The magnetization curve of the spin-1 XXZ two-leg ladder with single-ion anisotropy

Each cell n ∈ ℤ has spins aₙ and bₙ of length 1 (ħ = 1), and

H = H₀ − h Sᶻ_total, with H₀ = Σₙ [aˣₙaˣₙ₊₁ + aʸₙaʸₙ₊₁ + bˣₙbˣₙ₊₁ + bʸₙbʸₙ₊₁ + 1.5 (aᶻₙaᶻₙ₊₁ + bᶻₙbᶻₙ₊₁) + 2 (aˣₙbˣₙ + aʸₙbʸₙ) + 3 aᶻₙbᶻₙ − 0.25 [(aᶻₙ)² + (bᶻₙ)²]].

Bound M, the ground state's Sᶻ per cell, for h ≥ 0.

Bounds on energies, M and h are rounded outwards (lower ones down, upper ones up). Widths come from the printed bounds.

Let e(h) be the ground-state energy per cell. At h = 3, the translates of

K = aˣ₂aˣ₃ + aʸ₂aʸ₃ + bˣ₁bˣ₂ + bʸ₁bʸ₂ + 1.5 aᶻ₂aᶻ₃ + 1.5 bᶻ₁bᶻ₂ + 2 (aˣ₂bˣ₂ + aʸ₂bʸ₂) + 3 aᶻ₂bᶻ₂ − 0.2 (aᶻ₂)² − 0.05 (aᶻ₃)² − 0.1 (bᶻ₁)² − 0.15 (bᶻ₂)² − 2.1 aᶻ₂ − 0.9 aᶻ₃ − 0.9 bᶻ₁ − 2.1 bᶻ₂

add up to H. The lowest sectors of K begin at −6.085 for total Sᶻ = −1 (16 states), −7.741 for 0 (19), −7.719 for 1 (16) and −7.398 for 2 (10). So e(3) ≥ −7.741.

Below, L ≤ e comes in the same way from clusters of up to six spins, with the best added operator that cancels between translates. These are separate certificates, which are not printed, and L(3) = −7.18 improves on the bound from K. A matrix-product state with ⟨H₀⟩ ≤ ε and magnetization m (both rounded safely) gives e ≤ U = ε − hm, rounded up. Reversing all spins shows that M ≥ 0 for h > 0. A ground state at h is a trial state at h′, so (h′ − h)M ≤ U(h) − L(h′), and the best h′ on each side gives the last column. A cluster certificate proves M = 2 for h > 9.751.

h | ε | m | U | L | proved M
0 | −7.1449 | 0 | −7.1449 | −7.177 | within ±0.012
1 | −7.1449 | 0 | −7.1449 | −7.178 | 0 to 0.018
2 | −7.1449 | 0 | −7.1449 | −7.178 | 0 to 0.036
3 | −7.1449 | 0 | −7.1449 | −7.18 | 0 to 0.095
4 | −7.1449 | 0 | −7.1449 | −7.239 | 0 to 0.73
5 | −3.9406 | 0.7586 | −7.7336 | −7.874 | 0.49 to 1.05
6 | −2.6274 | 0.9976 | −8.613 | −8.775 | 0.73 to 1.24
7 | −1.1259 | 1.2286 | −9.7261 | −9.846 | 0.95 to 1.46
8 | 0.6127 | 1.4604 | −11.0705 | −11.177 | 1.22 to 1.68
9 | 2.5956 | 1.6936 | −12.6468 | −12.75001 | 1.46 to 1.86
10 | 5.5 | 2 | −14.5 | −14.5 | 2

The trial energy −7.1449 exceeds L(4) by at most 0.0941, so M ≤ 0.0941/(4 − h) below 4. For 0 < h ≤ 3, this keeps M within 0 to 0.095. The trial state at h = 0 has, averaged over n, ⟨aˣₙaˣₙ₊₁ + aʸₙaʸₙ₊₁⟩ = −0.226, ⟨bˣₙbˣₙ₊₁ + bʸₙbʸₙ₊₁⟩ = −0.226, ⟨aᶻₙaᶻₙ₊₁⟩ = −0.860, ⟨bᶻₙbᶻₙ₊₁⟩ = −0.860, ⟨aˣₙbˣₙ + aʸₙbʸₙ⟩ = −0.469, ⟨aᶻₙbᶻₙ⟩ = −0.904, ⟨(aᶻₙ)²⟩ = 0.927 and ⟨(bᶻₙ)²⟩ = 0.927.

At h = 2, the rows 0 and 3 give (−7.177 + 7.1449)/2 ≤ M ≤ (−7.1449 + 7.18)/1. That interval depends on the cluster (a run of sites in the order a₁, b₁, a₂, …) as follows.

best of up to three clusters of each length, by the sum of both L | L(0) | L(3) | M(2) | width, as a part of saturation | time
a₁…b₂ | −7.647 | −7.647 | 0 to 0.51 | 26% | 0.2 s
a₁…a₃ | −7.235 | −7.29 | 0 to 0.15 | 7.5% | 0.3 s
first table (up to 6 spins) | −7.177 | −7.18 | 0 to 0.036 | 1.8% | 3 s

The rounded table can't prove an exactly flat plateau, but it limits how wide one can be. A state of magnetization M has ⟨H₀⟩ ≥ L + hM for every row of the first table. To be a ground state it must lie at or below every trial energy, which is possible only between the fields listed here for chosen values of M.

M | ⟨H₀⟩ ≥ | lowest h | highest h
0 | −7.177 | 0 | (−3.9406 + 7.177)/0.7586 ≤ 4.27
1 | −2.775 | (−2.775 + 3.9406)/(1 − 0.7586) ≥ 4.82 | (−1.1259 + 2.775)/(1.2286 − 1) ≤ 7.22